The Neumann gap of a polyomino of 16 squares

· · A · · · ·
· · B · · · ·
· C D E · F G
H I J K L M ·
· · N O · P ·

With ∂ψ/∂n = 0 on the boundary of these 16 unit squares, the continuum −∇² has λ₁ = 0. Bound λ₂. How good are the upper bounds from its area and moments?

Bounds are rounded outwards (lower ones down, upper ones up). Widths and ratios come from the printed bounds.

Let m be the mean of ψ on a square. Over adjacent pairs, Σ(m − m′)² ≤ ∫|∇ψ|², and the variance within the squares is at most ∫|∇ψ|²/π². Adding the variances between and within them gives 1/λ₂ ≤ 1/a + 1/π², where a is the gap of the squares' graph Laplacian.

Dropping CI, DJ and NO leaves a tree. Join every pair of squares by its path. By Cauchy–Schwarz, 16/a is at most the largest total length of the paths through one link.

link | smaller side | sizes | each side's summed distances to it | total length
EK | ABCDE | 5, 11 | 8, 22 | 5×11 + 11×8 + 5×22 = 253
KL | FGLMP | 5, 11 | 8, 22 | 5×11 + 11×8 + 5×22 = 253
DE | ABCD | 4, 12 | 4, 33 | 4×12 + 12×4 + 4×33 = 228
LM | FGMP | 4, 12 | 4, 33 | 4×12 + 12×4 + 4×33 = 228
JK | HIJN | 4, 12 | 4, 27 | 4×12 + 12×4 + 4×27 = 204
BD | AB | 2, 14 | 1, 46 | 2×14 + 14×1 + 2×46 = 134
FM | FG | 2, 14 | 1, 46 | 2×14 + 14×1 + 2×46 = 134
IJ | HI | 2, 14 | 1, 40 | 2×14 + 14×1 + 2×40 = 122
AB | A | 1, 15 | 0, 60 | 15 + 60 = 75
FG | G | 1, 15 | 0, 60 | 15 + 60 = 75
HI | H | 1, 15 | 0, 54 | 15 + 54 = 69
CD | C | 1, 15 | 0, 48 | 15 + 48 = 63
MP | P | 1, 15 | 0, 48 | 15 + 48 = 63
JN | N | 1, 15 | 0, 42 | 15 + 42 = 57
KO | O | 1, 15 | 0, 34 | 15 + 34 = 49

So a ≥ 16/253 and λ₂ ≥ 0.0628. The full Laplacian has the diagonal (1, 2, 2, 4, 2, 2, 1, 1, 3, 4, 4, 2, 3, 2, 2, 1). With 0.112 taken off it, the pivots are 0.888, 0.762, 1.89, 2.05, 1.40, 1.89, 0.358, 0.888, 1.05, 1.49, 1.45, 1.20, 0.740, −0.530, 13.5, 0.0033. Only N's is negative, so a > 0.112 and λ₂ ≥ 0.110. From above, try a bilinear ψ with these corner values:

  ·   · −12 −12   ·   ·   ·   ·
  ·   · −11 −11   ·   ·   ·   ·
  ·  −9  −9  −7  −4  19  20  21
−11 −10  −8  −5   1  14  19  21
−11 −10  −7  −4   1  13  16   ·
  ·   ·  −5  −3  −3  16  16   ·

Summed from A to P, ∫|∇ψ|² = (6 + 64 + 10 + 52 + 204 + 124 + 16 + 6 + 40 + 60 + 184 + 940 + 124 + 52 + 76 + 36)/6 = 997/3, ∫ψ² = (4764 + 3280 + 2920 + 1918 + 606 + 11722 + 14770 + 3972 + 2776 + 1326 + 202 + 2362 + 8710 + 838 + 214 + 8388)/36 = 17192/9 and ∫ψ = 5/4. Without its mean, ψ gives λ₂ ≤ 0.174. On triangles of diameter h, Crouzeix–Raviart elements with Liu's correction, and conforming linear ones, give these lower and upper bounds:

h | edges | lower | upper | width/upper | time
1 | 110 | 0.128 | 0.175 | 27% | 7 ms
1/2 | 412 | 0.139 | 0.158 | 12% | 10 ms
1/4 | 1592 | 0.1443 | 0.1517 | 4.9% | 30 ms
1/8 | 6256 | 0.1464 | 0.1494 | 2.0% | 0.2 s (also bounding λ₃ to λ₆)

From the picture's lower left corner, the centroid is (27/8, 31/16), the variances of x and y are 541/192 and 925/768, and their covariance is −25/128. So x, less its mean, gives λ₂ ≤ 0.355, which is 2.4 times the table's 0.1494. The disc of equal area (Szegő–Weinberger) gives 1.8412²π/16 ≤ 0.666, or 4.5 times.